Casimir bounds for spins 3/2 on a polyhedron of 6 triangles and 3 quadrilaterals

All 8 sites have spin s = 3/2. H = Σ J Sᵢ·Sⱼ over 15 bonds:
J = 1 on 1–2, 1–4, 1–8, 2–3, 2–8, 3–4, 3–5, 3–7, 4–5, 4–8, 5–6, 5–8, 6–7, 6–8, 7–8
Bound E₀, the lowest of its 65,536 energies, by splitting H into solvable pieces.

Bounds are rounded outwards (lower ones down, upper ones up). Gaps, the slack and its shares come from the printed numbers.

If H is a sum of pieces, E₀ is at least the sum of their lowest eigenvalues. S(A) sums the spins on the sites A, so S(A)² = Σ s(s+1) + 2Σ Sᵢ·Sⱼ. Two such spins of sizes a and b, coupled to c (written a ⊗ b → c), have S(A)·S(B) = [c(c+1) − a(a+1) − b(b+1)]/2. Images are under (1 6)(2 7)(4 5).

Minimizing each bond, E₀ ≥ −15×(3/2)×(3/2 + 1) = −56.25. That would need S₈·S(1,2,4,5,6,7) = −6×3.75 = −22.5, below its minimum −15.

A star is a site with some of its neighbours. A linear program shares the couplings among stars:
  0.5 S₈·S(1,2,4,5,6,7) ≥ −0.5×(3/2)×(9 + 1) = −7.5
  0.5 S₃·S(2,4,5,7) ≥ −0.5×(3/2)×(6 + 1) = −5.25
  0.5 S₄·S(1,3,5,8) ≥ −0.5×(3/2)×(6 + 1) = −5.25; likewise S₅·S(3,4,6,8)
  0.5 S₁·S(2,4,8) ≥ −0.5×(3/2)×(9/2 + 1) = −4.125; likewise S₆·S(5,7,8)
  0.5 S₂·S(1,3,8) ≥ −0.5×(3/2)×(9/2 + 1) = −4.125; likewise S₇·S(3,6,8)
Pairs in several pieces get their full J: 2×0.5 = 1 on 1–2, 1–4, 1–8, 2–3, 2–8, 3–4, 4–5, 4–8 (and pairs equivalent by symmetry). So E₀ ≥ −7.5 − 5.25 − 2×5.25 − 2×4.125 − 2×4.125 = −39.75. No weights do better: ⟨Sᵢ·Sⱼ⟩ = −3 on 1–2, 1–4, 2–3, 3–7, 4–8, 5–6, 5–8, 6–7; −2.25 on 1–8, 2–8, 3–4, 3–5, 4–5, 6–8, 7–8 obeys all such inequalities at this energy. But it makes S(1,4,8)² = 11.25 + 2×(−2×3 − 2.25) = −5.25, below its minimum 0.75.

Adding triangles:
  S₂·S(1,3,8) ≥ −(3/2)×(9/2 + 1) = −8.25; likewise S₇·S(3,6,8)
  0.5 S(1,4,8)² ≥ 0.5×(1/2)×(3/2) = 0.375; likewise S(5,6,8)²
  0.5 S(3,4,5)² ≥ 0.5×(1/2)×(3/2) = 0.375
Subtract the squares' s(s+1) terms, 4.5×3.75 = 16.875. So E₀ ≥ −2×8.25 + 2×0.375 + 0.375 − 16.875 = −32.25. Bicliques such as S(3,8)·S(2,4,5,7) gain nothing.

S(A)², S(B)² and S(A)·S(B) commute, so mixed pieces are solvable too, bonded or not:
  S₈·S(1,2,4,5,6,7) + 0.212 S(1,2,4,5,6,7)² is least at 3/2 ⊗ 3 → 3/2: (−6) + 0.212×12 = −3.456
  −0.08 S₁·S(3,5,6,7) + 0.04 S(3,5,6,7)² is least at 3/2 ⊗ 1 → 5/2: −0.08×1.5 + 0.04×2 = −0.04 [2 images]
  −0.56 S₂·S(4,5,6,7) + 0.14 S(4,5,6,7)² is least at 3/2 ⊗ 3 → 9/2: −0.56×4.5 + 0.14×12 = −0.84 [2 images]
  0.92 S₃·S(2,4,5,7) + 0.124 S(2,4,5,7)² is least at 3/2 ⊗ 5 → 7/2: 0.92×(−9) + 0.124×30 = −4.56
  −0.264 S(1,4)·S(5,6) + 0.108 S(1,4)² + 0.108 S(5,6)² is least at 0 ⊗ 0 → 0: −0.264×0 + 0.108×0 + 0.108×0 = 0
  −0.032 S(2,7)·S(4,5) + 0.008 S(2,7)² + 0.016 S(4,5)² is least at 3 ⊗ 3 → 6: −0.032×9 + 0.008×12 + 0.016×12 = 0
  −0.36 S₄·S(2,6,7) + 0.108 S(2,6,7)² is least at 3/2 ⊗ 5/2 → 4: −0.36×3.75 + 0.108×8.75 = −0.405 [2 images]
  −0.08 S₂·S₄ ≥ −0.08×(3/2)×(3/2) = −0.18; likewise S₅·S₇
Pairs in several pieces get their full J: 0.424 + 0.28 + 0.216 + 0.08 = 1 on 1–2, 1–4; 0.08 − 0.08 = 0 on 1–3; 0.424 + 0.28 − 0.08 − 0.264 − 0.36 = 0 on 1–5; 0.424 − 2×0.08 − 0.264 = 0 on 1–6; 0.424 + 0.216 − 0.08 − 0.56 = 0 on 1–7; 0.92 + 0.08 = 1 on 2–3, 3–4; 0.424 + 0.28 + 0.248 + 0.08 − 0.032 − 0.08 − 0.36 − 0.56 = 0 on 2–4; 0.424 + 0.28 + 0.248 − 0.032 − 0.36 − 0.56 = 0 on 2–5; 0.424 + 0.248 + 2×0.216 + 0.016 − 2×0.56 = 0 on 2–7; 0.424 + 2×0.28 + 0.248 + 0.032 − 0.264 = 1 on 4–5 (and pairs equivalent by symmetry). Subtract the squares' s(s+1) terms, 4.336×3.75 = 16.26. So E₀ ≥ −3.456 − 2×0.04 − 2×0.84 − 4.56 − 2×0.405 − 2×0.18 − 16.26 = −27.206.

Any state's mean energy bounds E₀ from above. A collinear state with 2, 4, 5, 7 down frustrates 1–8, 4–5, 6–8 and gives −12×2.25 + 3×2.25 = −20.25. In a coupled state Sᵢ acts as gᵢS(A) (projection theorem), with g = 1 at first. Joining A to B adds the energy K times the product S(A)·S(B), where K = Σ J gᵢgⱼ over the bonds between them:
  Align S(2,4) to 3: g = 1/2.
  Align S(3,8) to 3: g = 1/2.
  Align S(5,7) to 3: g = 1/2.
  S(5,7) with S₆, 3 ⊗ 3/2 → 3/2: product (3.75 − 12 − 3.75)/2 = −6, K = 2×1×(1/2) = 1, energy −6; g scales by (12 − 6)/3.75 = 8/5 and −3/5.
  S(3,8) with S(5,6,7), 3 ⊗ 3/2 → 3/2: product (3.75 − 12 − 3.75)/2 = −6, K = 4×1×(1/2)×(4/5) + 1×(−3/5)×(1/2) = 1.3, energy −7.8; g scales by (12 − 6)/3.75 = 8/5 and −3/5.
  S₁ with S(3,5,6,7,8), 3/2 ⊗ 3/2 → 3: product (12 − 3.75 − 3.75)/2 = 2.25, K = 1×(4/5) = 0.8, energy 1.8; g scales by 1/2 and 1/2.
  S(1,3,5,6,7,8) with S(2,4), 3 ⊗ 3 → 0: product (0 − 12 − 12)/2 = −12, K = 2×1×(1/2)×(1/2) + 4×1×(2/5)×(1/2) + 1×(−6/25)×(1/2) = 1.18, energy −14.16.
So E₀ ≤ −6 − 7.8 + 1.8 − 14.16 = −26.16, with S = 0.

method | certified E₀ | relative gap to −26.410
15 bonds | ≥ −56.250 | 113%
+ 106 stars | ≥ −39.750 | 51%
+ 6 triangles | ≥ −32.250 | 22%
+ 19 bicliques | ≥ −32.250 | 22%
12 pieces as above | ≥ −27.206 | 3.0%
best mixed pieces found (<0.1 s) | ≥ −27.175 | 2.9%
SDP, ⟨O†O⟩ ≥ 0 for O linear in the spins (16 moments, <0.1 s) | ≥ −34.076 | 29%
SDP, O quadratic (230 moments, <0.1 s) | ≥ −26.588 | 0.67%
collinear | ≤ −20.250 | 23%
coupled | ≤ −26.160 | 0.95%
matrix-product state (44 multiplets kept, S = 0, 0.3 s) | ≤ −26.410 | 0

Uncertified ⟨Sᵢ·Sⱼ⟩, averaged over images, in the matrix-product state (coupled state in brackets): −2.73 (−3.00) on 1–2, −3.15 (−3.00) on 1–4, 1.74 (1.80) on 1–8, −2.55 (−2.40) on 2–3, −2.55 (−2.40) on 2–8, −2.20 (−2.40) on 3–4, 0.84 (1.44) on 4–5, −2.18 (−2.40) on 4–8. The last split's slack, −26.41 + 27.206 = 0.796, divides among its pieces by how far their means in that state (from unrounded correlations) exceed their minima:
piece | mean | minimum | share with images
−0.264 S(1,4)·S(5,6) + 0.108 S(1,4)² + 0.108 S(5,6)² | 0.22 | 0 | 28%
−0.36 S₄·S(2,6,7) + 0.108 S(2,6,7)² | −0.319 | −0.405 | 22%
−0.08 S₁·S(3,5,6,7) + 0.04 S(3,5,6,7)² | 0.031 | −0.04 | 18%
−0.56 S₂·S(4,5,6,7) + 0.14 S(4,5,6,7)² | −0.774 | −0.84 | 17%
0.92 S₃·S(2,4,5,7) + 0.124 S(2,4,5,7)² | −4.453 | −4.56 | 13%
−0.08 S₂·S₄ | −0.1730 | −0.18 | 2%
−0.032 S(2,7)·S(4,5) + 0.008 S(2,7)² + 0.016 S(4,5)² | 0.0083 | 0 | 1%
S₈·S(1,2,4,5,6,7) + 0.212 S(1,2,4,5,6,7)² | −3.4551 | −3.456 | <0.5%
Rounding makes the shares total 101%.